Exactly solvable pieces for the spin-3/2 Heisenberg model on a bond-depleted body-centred cubic lattice, J = (1, 1/4, 2/3)

Spins 3/2 sit on an infinite body-centred cubic lattice with 1/4 of its bonds removed. Its 3D cell has four sites (A, B1, B2, C), and B1(0,−1,0) is B1 shifted by (0,−1,0) cells. Each cell's twelve bonds form three symmetry classes:
class 1, J₁ = 1: A–B1, A–B1(0,−1,0), A–B2, A–B2(0,−1,0) (making one-dimensional strands)
class 2, J₂ = 1/4: A–B1(1,0,0), A–B1(1,−1,0), A–B2(−1,0,0), A–B2(−1,−1,0) (making one-dimensional strands)
class 3, J₃ = 2/3: B1–C, B1–C(0,−1,0), B2–C(0,0,−1), B2–C(0,−1,−1) (making one-dimensional strands)
H = Σ J Sᵢ·Sⱼ counts each bond once, with ħ = 1. Bound the ground-state energy per site, e.

Decimal bounds are rounded outwards (lower ones down, upper ones up). Gaps and percentages come from the printed numbers.

Let cₖ be the mean of ⟨S·S⟩ over class k. The classes have 1, 1 and 1 bonds per site, so e = c₁ + (1/4)c₂ + (2/3)c₃. An operator inequality on a small piece, averaged over its symmetry copies, constrains c₁, c₂ and c₃ in any state. Minimizing e under such constraints gives a lower bound. A piece's sites are numbered as listed, and a sum of spins shares its letter with its quantum number.

Single bonds allow −15/4 ≤ c₁, c₂, c₃ ≤ 9/4, so e ≥ −115/16, with the optimum c = (−15/4, −15/4, −15/4).

Stars.
(a) On the four-arm star {A, B1, B2, B1(0,−1,0), B2(0,−1,0)}, K = S₂+S₃+S₄+S₅ and T = S₁+K give S₁·K = (1/2)T(T+1) − (1/2)K(K+1) − 15/8, with minimum −21/2 at (K, T) = (6, 9/2) (next −9 at (5, 7/2), then −15/2 at (4, 5/2)). Its four bonds of class 1 give 4c₁ ≥ −21/2, which the last optimum's −15 violates.
(b) The four-arm star {C, B1, B1(0,1,0), B2(0,0,1), B2(0,1,1)} has the levels of (a). Its four bonds of class 3 give 4c₃ ≥ −21/2, which the last optimum's −15 violates.
(c) On the six-arm star {B1, A, C, A(−1,0,0), A(0,1,0), C(0,−1,0), A(−1,1,0)}, K = S₂+…+S₇ and T = S₁+K give S₁·K = (1/2)T(T+1) − (1/2)K(K+1) − 15/8, with minimum −15 at (K, T) = (9, 15/2) (next −27/2 at (8, 13/2), then −12 at (7, 11/2)). Its bonds 1–2, 1–5 (class 1), 1–4, 1–7 (class 2) and 1–3, 1–6 (class 3) give 2c₁ + 2c₂ + 2c₃ ≥ −15, which the last optimum's −45/2 violates.
By (a), (b) and (c), e = (3/16)(4c₁) + (5/48)(4c₃) + (1/8)(2c₁ + 2c₂ + 2c₃) ≥ −63/32 − 35/32 − 15/8 = −79/16, now at c = (−21/8, −9/4, −21/8).

Complete multipartite pieces.
(d) On the square {A, C(0,−1,0), B1, B1(0,−1,0)} (opposite corners first), K = S₁+S₂, L = S₃+S₄ and T = K+L give K·L = (1/2)T(T+1) − (1/2)L(L+1) − (1/2)K(K+1), with minimum −12 at (K, L, T) = (3, 3, 0) (next −11 at (3, 3, 1)). Its bonds 1–3, 1–4 (class 1) and 2–3, 2–4 (class 3) give 2c₁ + 2c₃ ≥ −12, which the last optimum's −21/2 satisfies.
They gain nothing, as c = (−21/8, −9/4, −21/8) still satisfies all 9 inequalities kept for these pieces. The others aren't listed here.

Trial states give upper bounds.
Put B1 and B2 down and A and C up in every cell. Then 4 of 4, 4 of 4 and 4 of 4 bonds are antiparallel, so c = (−9/4, −9/4, −9/4) and e ≤ −69/16 = −4.3125.
On each antiparallel bond of class 1 or 3, with i up and j down, now apply exp(−2iθ SˣᵢSʸⱼ), and write s = sin θ, u = cos θ. These gates commute, and a partner of spin S shortens a site's mean spin by u^(2S). Summing 2S over a site's partners gives m = 12. With g = uᵐ⁻¹, a gated bond's ⟨S·S⟩ is multiplied by gᵢgⱼ + s(gᵢ + gⱼ), and any other's by u^(2S) for each partner that its ends don't share:
  c₁ = −(9/4)u²² − (9/2)su¹¹
  c₂ = −(9/4)u²⁴
  c₃ = −(9/4)u²² − (9/2)su¹¹
At s = 0.08, c ≈ (−2.44408, −2.08315, −2.44408) and e ≤ −4.5942.

Each row keeps the pieces above it, except in the last column. Gaps run from the exact fractions above to the −4.5942 of the gated state, relative to its magnitude.
pieces added | inequalities kept for these pieces (the strongest for each left side) | e ≥ | gap | e ≥ from these and single bonds
single bonds | 6 | −7.1875 | 56% | −7.1875
stars | 18 | −4.9375 | 7.5% | −4.9375
complete multipartite pieces | 9 | −4.9375 | 7.5% | −5.5625
The last column also rests on:
  4c₃ ≥ −12, from equal weights on the square {B1, B2(0,0,1), C, C(0,−1,0)} (opposite corners first)
  4c₁ + 2c₂ ≥ −33/2, from equal weights on the complete bipartite graph of 2 + 3 sites {A, A(0,1,0), B1, B2, B1(1,0,0)}
  for complete multipartite pieces, e = (1/4)(2c₁ + 2c₃) + (1/24)(4c₃) + (1/8)(4c₁ + 2c₂) ≥ −3 − 1/2 − 33/16 = −89/16
Of the inequalities kept in all rows together, 21 aren't printed above, as no bound in the table needs them.

So −4.9375 ≤ e ≤ −4.5942. The gated state leaves slack 0.7237 in (a), 0.7237 in (b) and 1.0574 in (c). Multiplied by 3/16, 5/48 and 1/8, that is 39.5%, 22.0% and 38.5% of the gap of 0.3433. With e ≤ −4.5942, single bonds and the lettered inequalities force −2.625 ≤ c₁ ≤ −2.167; −3.074 ≤ c₂ ≤ −0.876; −2.625 ≤ c₃ ≤ −1.801.

Varying J₂ alone also uses:
  4c₂ ≥ −21/2, from equal weights on the four-arm star {A, B1(1,0,0), B2(−1,0,0), B1(1,−1,0), B2(−1,−1,0)}
  4c₁ + 4c₂ ≥ −39/2, from equal weights on the eight-arm star {A, B1, B2, B1(1,0,0), B1(0,−1,0), B2(−1,0,0), B2(0,−1,0), B1(1,−1,0), B2(−1,−1,0)}
The bound is then a broken line:
J₂ | optimal c | e ≥
0 to 1 | (−21/8, −9/4, −21/8) | −35/8 − (9/4)J₂
1 to 2 | (−9/4, −21/8, −21/8) | −4 − (21/8)J₂